Is there a gap in a qubit chain with the moves 1001 ↔ 1010 ↔ 1100 and 1011 ↔ 1110?

Each site of an infinite chain has the states |0⟩, |1⟩, and H = Σhᵢ, where hᵢ acts on 4 consecutive sites as P₁ + P₂ + (1/2)P₃, with orthogonal projectors on
P₁: 3|1001⟩ − 2|1010⟩ − |1100⟩
P₂: 2|1011⟩ − 3|1110⟩
P₃: the span of |0001⟩, |0011⟩
Bound Δ, the infimum of the positive spectrum over all finite defects and domain walls between zero-energy states.

All bounds are rounded outwards (lower ones down, upper ones up). The percentage width comes from the printed bounds, as does the percentage after “at least”, which is rounded down.

The moves conserve the count N(1). Up to period 3, the repeating patterns on which no term acts are 0 and 1.

Upper bounds. H maps a finite defect in such patterns only to other shapes and positions of it, and any positive level among these is at least Δ (z is the Bloch phase per step, tried at ±1). A search of hundreds of defects for low levels gave these examples:
- …000 100011 000…, …000 1000101 000… and …000 10001001 000… form a closed class, which stays in place. On it 14H = [[22,2,−3], [2,18,−6], [−3,−6,23]]. Here the lowest level is 1.
- …000 1 000… cannot move. On it H = 1/2.
- …111 0 111… only hops, in steps of 2. On it 13H = 13 − 6z − 6z⁻¹. At z = 1 this is 1/13.

On 5 sites, h₁+h₂ splits the strings on which it acts into connected classes:
00001 (and 4 more with this spectrum): 1/2
00011: 1
01001 01010 01100 (and 1 more with this spectrum): [[9,−6,−3], [−6,4,2], [−3,2,1]]/14, eigenvalues 0 (×2), 1
01011 01110 (and 2 more with this spectrum): [[4,−6], [−6,9]]/13, eigenvalues 0, 1
10011 10101 10110 11001 11010 11100: [[208,−78,0,−39,0,0], [−78,52,0,26,0,0], [0,0,56,0,0,−84], [−39,26,0,130,−78,−39], [0,0,0,−78,52,26], [0,0,−84,−39,26,139]]/182, characteristic polynomial x²(5096x⁴ − 17836x³ + 20808x² − 8735x + 748), eigenvalues 0 (×2), 0.113, 0.761, 1.16, 1.46

On 7 sites, h₁+h₂+h₃+h₄ has these lowest classes:
0000001 (and 12 more with this spectrum): 1/2
0010010 0010100 0011000: [[9,−6,−3], [−6,4,2], [−3,2,8]]/14, characteristic polynomial x(28x² − 42x + 13), eigenvalues 0, (21 − √77)/28, (21 + √77)/28
0010011 0010101 0010110 0011001 0011010 0011100: [[208,−78,0,−39,0,0], [−78,52,0,26,0,0], [0,0,56,0,0,−84], [−39,26,0,221,−78,−39], [0,0,0,−78,143,26], [0,0,−84,−39,26,230]]/182, characteristic polynomial (2x − 1)(2548x⁵ − 11466x⁴ + 17712x³ − 10503x² + 1721x − 84), eigenvalues 0.104, 0.115, 1/2, 1.12, …
0010111 0011101: [[8,−12], [−12,31]]/26, characteristic polynomial 26x² − 39x + 4, eigenvalues (39 − √1105)/52, (39 + √1105)/52
the 9 strings connected to 0100101: eigenvalues 0 (×2), 0.0714, 0.386, 0.613, 0.800, …
the 10 strings connected to 0100111: eigenvalues 0, 0.0426, 0.120, 0.144, 0.618, …
the 12 strings connected to 1001001: eigenvalues 0, 0.00233, 0.0908, 0.358, 1/2, …
the 19 strings connected to 1001011: eigenvalues 0.00193, 0.0518, 0.0895, 0.144, …
the 15 strings connected to 1001111: eigenvalues 0.0431, 0.0605, 0.104, 0.151, …

Lower bounds. Let εₘ be the least nonzero level of m consecutive terms with open ends. Terms more than 3 apart commute, so their products are ≥ 0, and ‖h‖ ≤ 1. Squaring the block and adding its translates, as Knabe did, then gives Δ ≥ (mεₘ − 3²)/(m − 3), which no length below makes positive. More flexibly, a semidefinite program makes Σᵢⱼhᵢhⱼ/(m − |i − j|) − γΣhᵢ/m + Y⊗1 − 1⊗Y ≥ 0 on the block, where Y acts on the excited states of m − 1 terms, within each class of strings that they connect. Over all translates Y cancels and only distant products are missing, so H² ≥ γH and Δ ≥ γ.
m | largest matrix | εₘ ≥ | in the class of | unknowns in Y | γ | seconds
4 | 19 | 0.00193 | 1001011 | 110 | fails (≈ −0.76) | 0.1
5 | 34 | 0.00193 | 01001011 | 522 | fails (≈ −0.74) | 0.3
6 | 65 | 0.00233 | 010010010 | 1984 | 0.0769230 | 3
7 | 120 | 0.00233 | 0100100100 | – | not run | 0.1
8 | 228 | 0.00233 | 01001001000 | – | not run | 0.2

What mattered at m = 6. Each version of that inequality is limited by a worst block state (uncertified), whose products at distance 0, 1, … add up to about the best γ, in units of its energy. With Y = 0 it has 24, 24, 1, 26, 25, ≈0% of its energy on successive terms (averaged over degenerate states), whereas Y forces equal shares.
version | % of its energy in the leading parts of h | products by distance | γ
Y = 0 | P₁: 85, P₃: 15, the rest: <1 | 0.923, 0.010, −0.074, −1.694, ≈0, ≈0 | none
no products beyond distance 3 | P₁: 41, P₂: 40, P₃: 19 | 0.906, −0.066, −0.548, −0.349 | none
full | P₂: 100 | 1.0000, ≈0, −0.9231, ≈0, ≈0, ≈0 | 0.0769230

So 0.0769230 ≤ Δ ≤ 1/13, a width of under 0.001% of the upper bound. The level ε₈ ≤ 0.00234, with 19, 27, 11, 23, 20, ≈0, ≈0, ≈0% of its energy on successive terms (averaged over its degenerate states), lies at least 96% below Δ: the ends put it inside the bulk gap.